Temple's bound with a proved gap for a nine-site piece of the triangular lattice in the Hubbard model

The sites, with one orbital each, lie on a triangular grid:

 1   2   3
   4   5   6
 7   8   9

The 16 nearest-neighbour bonds are 1–2–3, 4–5–6, 7–8–9, 1–4, 2–4, 2–5, 3–5, 3–6, 4–7, 4–8, 5–8, 5–9 and 6–9. The Hamiltonian is H = −t Σ hᵢⱼ + U Σ nᵢ↑nᵢ↓, where hᵢⱼ = Σσ (c†ᵢσ cⱼσ + h.c.) hops along a bond. Here t = 1 and U = 2, so energies are in units of t.

With six electrons and total spin 0, this finite lattice model has 2,520 multiplets, with energies E₀ ≤ E₁ ≤ …. We bound E₀ from both sides, using only products of the Hamiltonian with vectors.

Bounds are rounded outwards: lower ones (including Temple's ρ) down, and upper ones (the mean energies) up. Differences and percentages come from the printed numbers.

Temple's inequality says that a state with mean energy m and variance σ² gives E₀ ≥ m − σ²/(ρ − m), provided that m < ρ ≤ E₁. It follows from ⟨(H − E₀)(H − ρ)⟩ ≥ 0. A Ritz value for E₁ is an upper bound, so it can't serve as ρ. But the repulsion is positive, so no level Eⱼ falls as U grows, and at U = 0 all are known. The one-electron levels are −3.9239, −1.7371, −1.4142, 0, 0.5097, 1.1513, 1.4142 and 2 (twice). Listing their occupations from the lowest up, the free singlets begin:

level | occupations | energy
E₀ | 222 | −14.1504
E₁ | 2211 | −12.7362
E₂ | 2121 | −12.4133
E₃ | 22101 | −12.2265
E₄ | 21201 | −11.9036
E₅ | 221001 | −11.5849

The free E₁ gives ρ = −12.737, but at U = 2 the best trial state has m = −12.441235, which is above it. So start from E₄ ≥ −11.904 and raise U in steps, with the start and the steps planned from the numerical low spectrum up to the final U. Eⱼ ≥ x means that at most j levels lie below x, so finding i of them in a window under x leaves at most j − i below the window, there and at all larger U. Residuals verify each value to 10⁻⁴ (0.06 s in all, without the planning).

U | known | eigenvalues found below that | conclusion
0.3 | E₄ ≥ −11.904 | −11.9166 | E₃ ≥ −11.917
0.45 | E₃ ≥ −11.917 | −11.9420 | E₂ ≥ −11.943
0.75 | E₂ ≥ −11.943 | −11.9783 | E₁ ≥ −11.979

So ρ = −11.979 is valid at U = 2, whereas such a chain from E₂ or E₃ is estimated to end near −12.42 or −12.27. The trial states are Lanczos vectors grown from the free ground singlet, which has Σ⟨nᵢ↑nᵢ↓⟩ = 2×0.0818 + 2×0.1609 + 2×0.0979 + 0.1411 + 0.0913 + 0.1038 = 1.0174, and so m ≈ −14.1504 + 2×1.0174. The tridiagonal matrix begins with −12.12, −4.53, −1.87, 0.12, 0.95 on its diagonal and 1.49, 3.01, 4.81, 5.60 beside it. Lehmann's bound is Temple's for the vector of the same Krylov space that makes it highest. Widths are shares of the 0.326 that m gains in all.

Lanczos steps | m ≥ E₀ | σ² | ρ − m | Temple | width | Lehmann | width
0 | −12.1157 | 2.21 | 0.1367 | −28.3 | 4965% | −28.3 | 4965%
1 | −12.396 | 0.312 | 0.417 | −13.15 | 231% | −13.06 | 204%
2 | −12.429 | 0.0799 | 0.450 | −12.61 | 56% | −12.57 | 43%
3 | −12.437 | 0.0243 | 0.458 | −12.491 | 17% | −12.475 | 12%
4 | −12.4399 | 0.00981 | 0.4609 | −12.462 | 6.8% | −12.454 | 4.3%
6 | −12.4411 | 0.000851 | 0.4621 | −12.4430 | 0.58% | −12.4424 | 0.40%
8 | −12.44121 | 0.000126 | 0.46221 | −12.44149 | 0.086% | −12.44138 | 0.052%
10 | −12.441230 | 0.000029 | 0.462230 | −12.441293 | 0.019% | −12.441260 | 0.0092%
12 | −12.441235 | 0.0000053 | 0.462235 | −12.441247 | 0.0037% | −12.441241 | 0.0018%

Taking E₀ ≈ −12.441235, after two steps the upper bound is off by 0.012 and Temple's by 0.17. The inequality allows the admixed states to sit at ρ, 0.462 above E₀, while their typical excitation energy σ²/(m − E₀) is 0.0799/0.012 ≈ 6.7. The numerical E₁ ≈ −10.964 in place of ρ would narrow Temple's last bracket by a factor of 3.20. Temple's last bound is −12.441247, and Lehmann's best gives −12.441241 ≤ E₀ ≤ −12.441235. This singlet is nondegenerate, with the next at least 0.462235 higher.